Three-photon Rabi model with a Kerr term: can a converged truncation be trusted?

A doublet (σz = ±1, σ₊ = σ₋† = |↑⟩⟨↓|) couples to an untruncated oscillator a. In units of a's quantum,
H = a†a + 1.5σz + 0.001125a†²a² + 0.03(a³ + a†³)(σ₊ + σ₋).
Among the states that H connects to |0,↓⟩ (no quanta), the lowest level seems to settle when a few are kept. Is that plateau the sector's ground energy?

Bounds are rounded outwards (lower ones down, upper ones up). Gaps and percentages come from the printed numbers, and the percentage for the plateau is rounded up.

a³σ₊ annihilates |0,↓⟩, and a†³σ₊ and a†³σ₋ alternately generate |0,↓⟩, |3,↑⟩, |6,↓⟩, |9,↑⟩, |12,↓⟩, …. In this chain d(n) = ⟨n|H|n⟩ and β(n) = ⟨n−1|H|n⟩², counting sites from 0.
|6j,↓⟩: d(2j) = 6j − 1.5 + 0.001125(6j)(6j−1) = 0.0405j² + 5.99325j − 1.5, β(2j) = 0.0009(6j)(6j−1)(6j−2).
|6j+3,↑⟩: d(2j+1) = (6j+3) + 1.5 + 0.001125(6j+3)(6j+2) = 0.0405j² + 6.03375j + 4.50675, β(2j+1) = 0.0009(6j+3)(6j+2)(6j+1).
Thus d = −1.5, 4.50675, 4.53375, 10.581, 10.6485, 16.73625, 16.84425, 22.9725, … and β = 0, 0.0054, 0.108, 0.4536, 1.188, 2.457, 4.4064, 7.182, ….

Cut after sites 1, 2, 3, 4, 6 and 8, the chain gives the upper bounds −1.50089885, −1.50090153, −1.50090155, −1.50090155, −1.50090155 and −1.50090155.

Further along, a flat wave of alternating sign has about this energy:
n | (d(n) + d(n+1))/2 | β(n+1) | β(n+2) | mean d minus both √β
2 | 7.557375 | 0.4536 | 1.188 | 5.79
4 | 13.692375 | 2.457 | 4.4064 | 10.0
10 | 32.583375 | 29.4624 | 38.556 | 20.9
20 | 65.688375 | 214.4394 | 247.104 | 35.3
40 | 137.973375 | 1634.1534 | 1757.7 | 55.6
100 | 403.428375 | 24788.9754 | 25535.088 | 86.2
200 | 1007.853375 | 196349.9454 | 199300.068 | 118
400 | 2824.203375 | 1562987.8854 | 1574720.028 | 319

For any weight q > 0, a link can lower the energy by at most qψ(n)² + (β/q)ψ(n−1)², by a completed square. So H ≥ diag R, with R(n) = d(n) − q(n) − β(n+1)/q(n+1) and q(0) = 0. The weights q(2j) = 0.001(6j)(6j−1) and q(2j+1) = 0.001(6j+3)(6j+2) give
R(2j) = 0.0405j² + 5.99325j − 1.5 − 0.001(6j)(6j−1) − 0.9(6j+1) = 0.0045j² + 0.59925j − 2.4,
R(2j+1) = 0.0405j² + 6.03375j + 4.50675 − 0.001(6j+3)(6j+2) − 0.9(6j+4) = 0.0045j² + 0.60375j + 0.90075.
So the lowest energy is E ≥ R(0) = −2.4.

Now keep up to 5 sites exact. Beyond site 4, R(n) ≥ R(6) = −0.56175 ≥ x = −1.50092, so there the pivots of H − x, eliminated inwards by p(n) = d(n) − x − β(n+1)/p(n+1), are at least q(n). From q(5) = 0.21, rounding down:
p(4): 12.14942 − 2.457/0.21 → 0.44942
p(3): 12.08192 − 1.188/0.44942 → 9.43851
p(2): 6.03467 − 0.4536/9.43851 → 5.98661
p(1): 6.00767 − 0.108/5.98661 → 5.98962
p(0): 0.00092 − 0.0054/5.98962 → 0.00001
All are positive, so E ≥ −1.50092. Each row below is a separate certificate, whose pivots keep more digits than the worked ones. With S = d(0) − E ≈ 9.02e-4:
last site kept | lower (pivots) | upper (chain cut there) | gap/S | time
1 | −1.80 (tail) | −1.50 | 333 | 6 ms
2 | −1.79 | −1.50 | 322 | 5 ms
3 | −1.500901607 | −1.500901556 | 5.7e-5 | 5 ms
4 | −1.5009015611 | −1.5009015563 | 5.3e-6 | 6 ms
(tail): set by the least R further out.

So the plateau is the lowest level, to within 0.002% of S. The last trial state peaks on site 0, |0,↓⟩, with ⟨a†a⟩ ≈ 4.54e-4 and ⟨σz⟩ ≈ −1.000 (uncertified). The first bound is short by 99678% of S.